How much charge puts NBe¹⁰⁺'s 1sσ level at −50?

An electron in ℝ³ has H = −½Δ − λ(7/r_A + 4/r_B) in atomic units, with A and B fixed 0.2 apart. 1sσ is the lowest level with axial angular momentum 0. We enclose the coupling λ at which its energy is −50.

Bounds are rounded outwards (lower ones down, upper ones up), and the denominator ⟨P·WP⟩ is rounded down. Gaps come from the printed bounds.

Put ξ = (r_A+r_B)/0.2, η = (r_B−r_A)/0.2 and ψ = e^(−ξ)P(ξ,η). Times 2r_Ar_B, the equation becomes LP = λWP, with W = 2.2ξ + 0.6η ≥ 1.6 and
LP = −(ξ²−1)(P_ξξ − 2P_ξ) − 2ξ(P_ξ − P) − (1−η²)(P_ηη − P) + 2ηP_η.
L is symmetric for the weight e^(−2ξ), under which ξ and η are independent, with ⟨ξ⟩ = 3/2, ⟨ξ²⟩ = 5/2, ⟨ξ³⟩ = 19/4, ⟨ξ⁴⟩ = 21/2, ⟨η²⟩ = 1/3, ⟨η⁴⟩ = 1/5, ⟨η⁶⟩ = 1/7 and ⟨η⁸⟩ = 1/9.

λ is the lowest eigenvalue of this problem, and Temple's bound needs a floor ρ under the second. The values of 1/λ are the eigenvalues of the attraction relative to −½Δ + 50. For one charge Z they are (1/10)Z times 1 (once), 1/2, 1/3, …, from hydrogen's levels at m = 0. By Weyl's inequality, the sum's second is at most A's second plus B's first. So 1/λ₂ ≤ (7/10)(1/2) + (2/5)(1), and ρ = 4/3 will do. Adding the two top ones already gives λ ≥ 10/11.

L acts as
L(1) = 1 + 2ξ − η²,
L(η) = 3η + 2ξη − η³,
L(η²) = −2 + 7η² + 2ξη² − η⁴,
L(ξ) = −2 − ξ + 4ξ² − ξη²,
so P = 13 + ξ + 5η + 3η² has LP = 5 + 25ξ + 15η + 4ξ² + 10ξη + 8η² + 5ξη² − 5η³ − 3η⁴ and WP = 28.6ξ + 7.8η + 2.2ξ² + 11.6ξη + 3η² + 6.6ξη² + 1.8η³.
Then ⟨P·LP⟩/⟨P·WP⟩ ≈ 943.6476/873.9900, the mean, is between 1.0797 and 1.07971, so λ ≤ 1.07971. The residual f = LP − 1.08WP is
5 − 5.888ξ + 6.576η + 1.624ξ² − 2.528ξη + 4.76η² − 2.128ξη² − 6.944η³ − 3η⁴.
Averaged over η, f² is about 39.356 − 83.881ξ + 65.502ξ² − 21.428ξ³ + 2.6374ξ⁴, and its exact coefficients give ⟨f²⟩ ≤ 3.20. The variance is at most ⟨f²/W⟩/⟨P·WP⟩, and W ≥ 1.6 puts that under 3.20/(1.6×873.9900) ≤ 0.00229. Temple's bound, mean − variance/(ρ − mean), is λ ≥ 1.0797 − 0.00229/(4/3 − 1.07971) ≥ 1.0706.

Goerisch's device recovers what W ≥ 1.6 wastes: for any polynomial w, ⟨f²/W⟩ ≤ 2⟨fw⟩ − ⟨Ww²⟩ + ⟨(f−Ww)²⟩/1.6. From 2.00 at w = 0, the best w of degrees (0,1) in ξ and η gives 1.55 (λ ≥ 1.07270), (1,2) gives 1.32 (λ ≥ 1.07374), (1,4) gives 1.01 (λ ≥ 1.07514), (2,6) gives 0.829 (λ ≥ 1.07596) and (4,8) gives 0.784 (λ ≥ 1.07616).

At w = 0, dropping any term but the 13 from 13 + ξ + 5η + 3η² leaves [0.96, 1.11] without 5η, [0.987, 1.086] without 3η² and [1.051, 1.082] without ξ.

Lehmann's method maximizes Temple's bound over all P of given degrees in ξ and η, still with ρ = 4/3. The small w has the same degrees as P, and the large w, which the gap refers to, one more in ξ and two more in η. Each row raises whichever degree turns out to help more.
degrees | λ ≥ (small w) | λ ≥ (large w) | λ ≤ | gap/λ | time
(0,0) | 0.884 | 0.989 | 1.112 | 11% | 1 ms
(0,1) | 0.973 | 1.025 | 1.088 | 5.8% | 2 ms
(0,2) | 1.055 | 1.067 | 1.081 | 1.3% | 3 ms
(1,2) | 1.0742 | 1.0764 | 1.0792 | 0.26% | 7 ms
(1,3) | 1.07738 | 1.07815 | 1.07903 | 0.082% | 10 ms
(2,3) | 1.07858 | 1.07876 | 1.07898 | 0.020% | 20 ms
(2,4) | 1.078785 | 1.078870 | 1.078969 | 0.0092% | 30 ms
(3,4) | 1.078932 | 1.078946 | 1.078965 | 0.0018% | 60 ms
(4,4) | 1.0789557 | 1.0789594 | 1.0789640 | 0.00043% | 0.1 s

By scaling, charges 7 and 4 at the distance 0.2λ have the energy (−50)/λ². By the virial theorem, distance times energy falls as they part, so NBe¹⁰⁺ at 0.2 has 1sσ above (−50)/1.078959 ≥ −46.35.